Weighted Anderson clusters for the spin-(½, 3/2) Heisenberg bond-alternating chain

Each cell n ∈ ℤ has spins aₙ and bₙ of lengths ½ and 3/2 (ħ = 1), and

H = Σₙ [−aₙ·bₙ + 0.5 bₙ·aₙ₊₁].

Bound the ground-state energy per cell, e, by sharing each coupling among its copies in a finite cluster, equally and then optimally.

Gaps and percentage ranges come from the printed, rounded bounds, and the ranges are rounded outwards (lower ends down, upper ends up).

If the translates of K add up to H, then e is at least K's lowest level. All bounds are verified and rounded outwards. On the consecutive sites a₁, b₁, a₂, equal shares give

K = −a₁·b₁ + (1/2) b₁·a₂.

For total spin 3/2, with a₁ + b₁ of length 1 or 2, the matrix is [[25/16, √15/16], [√15/16, −21/16]]. The sectors of K begin at 0.625 for total spin ½ (1 multiplet), (1 − 2√34)/8 ≈ −1.333 for 3/2 (2) and −0.375 for 5/2 (1). So e ≥ −1.333.

On the consecutive sites b₁, a₂, b₂, a₃, b₃ (written b₁…b₃), equal shares give

K = −(1/2) (a₂·b₂ + a₃·b₃) + (1/4) (b₁·a₂ + b₂·a₃).

The lowest sectors of K begin at −1.205 for total spin ½ (8 multiplets), −1.279 for 3/2 (13), −1.167 for 5/2 (12) and −0.993 for 7/2 (8). So e ≥ −1.279.

The lowest multiplet has ⟨a₂·b₂⟩ = 0.710 and ⟨a₃·b₃⟩ = 0.726; ⟨b₁·a₂⟩ = −1.15 and ⟨b₂·a₃⟩ = −1.10. To first order, moving part of a positive coupling to a copy with a higher mean, or of a negative coupling to a copy with a lower mean, raises the level. Optimizing and rounding gives

K = −0.55 a₂·b₂ − 0.45 a₃·b₃ + 0.2 b₁·a₂ + 0.3 b₂·a₃.

The lowest sectors of K begin at −1.208 for total spin ½, −1.2773 for 3/2, −1.167 for 5/2 and −0.997 for 7/2. So e ≥ −1.278.

Matrix-product states of bond dimension χ give e ≤ −1.217 (χ = 2), −1.244 (χ = 4), −1.252 (χ = 8), −1.2538 (χ = 16), −1.2543 (χ = 32) and −1.2544 (χ = 48). For 8 of the 14 clusters tried, picked by their results, the table has the lower bound with equal shares, that level's total spin, and the bound with optimized shares. A gap is the distance to −1.2544 as a fraction of |e| ≈ 1.2544.

cluster | spins | states | equal shares | total spin | gap | optimized | gap | time
a₁b₁a₂ | 3 | 16 | −1.333 | 3/2 | 6.3% | −1.333 | 6.3% | 0.01 s
a₁…b₂ | 4 | 64 | −1.333 | 0 | 6.3% | −1.333 | 6.3% | 0.01 s
b₁…b₃ | 5 | 256 | −1.279 | 3/2 | 2.0% | −1.278 | 1.9% | 0.04 s
a₁…b₃ | 6 | 512 | −1.279 | 2 | 2.0% | −1.273 | 1.5% | 0.07 s
b₁…b₄ | 7 | 2048 | −1.278 | ½ | 1.9% | −1.272 | 1.4% | 0.3 s
a₁…b₄ | 8 | 4096 | −1.281 | 0 | 2.1% | −1.271 | 1.3% | 0.5 s
a₁…a₅ | 9 | 8192 | −1.286 | ½ | 2.5% | −1.269 | 1.2% | 0.7 s
b₁…b₅ | 9 | 16384 | −1.268 | 3/2 | 1.1% | −1.2631 | 0.69% | 8 s

So −1.2631 ≤ e ≤ −1.2544. The lower bound comes from the row b₁…b₅, whose shares are listed below. The cluster a₁…a₅, which cuts b₀·a₁ on the left and a₅·b₅ on the right, leaves an optimized gap of 0.0146, which is 1.7 times the 0.0087 of b₁…b₅, which cuts a₁·b₁ on the left and b₅·a₆ on the right. On b₁…b₄ optimizing gains 0.006. With the rest kept equal, reweighting aₙ·bₙ alone recovers 22% of the unrounded gain; bₙ·aₙ₊₁ alone, 62% (separate gains need not add up).

On b₁…b₅, the rounded shares below, listed from left to right, prove e ≥ −1.2631. At the optimum, some state of the lowest level gives all copies of a term one mean. The means are uncertified.

term | copies' means at equal shares | new shares | common mean at the optimum | trial state
aₙ·bₙ | 0.71, 0.71, 0.71, 0.73 | −0.17, −0.35, −0.34, −0.14 | 0.712 | 0.708
bₙ·aₙ₊₁ | −1.16, −1.08, −1.08, −1.11 | 0.05, 0.16, 0.19, 0.1 | −1.103 | −1.093

The classical energy is −1.125, so fluctuations deepen it by 11.5 to 12.3%. Linear spin-wave theory gives −1.2377, above [−1.2631, −1.2544].

With coupling J on bₙ·aₙ₊₁, the cluster b₁…b₃ has these rounded best shares. The upper bounds use χ ≤ 16.

J | equal-share bound | shares of aₙ·bₙ | bₙ·aₙ₊₁ | e ≥ | e ≤
0.25 | −1.005 | −0.55, −0.45 | 0.1, 0.15 | −1.005 | −0.989
0.75 | −1.564 | −0.55, −0.45 | 0.3, 0.45 | −1.563 | −1.533
1 | −1.857 | −0.55, −0.45 | 0.4, 0.6 | −1.855 | −1.822
1.5 | −2.455 | −0.55, −0.45 | 0.65, 0.85 | −2.452 | −2.415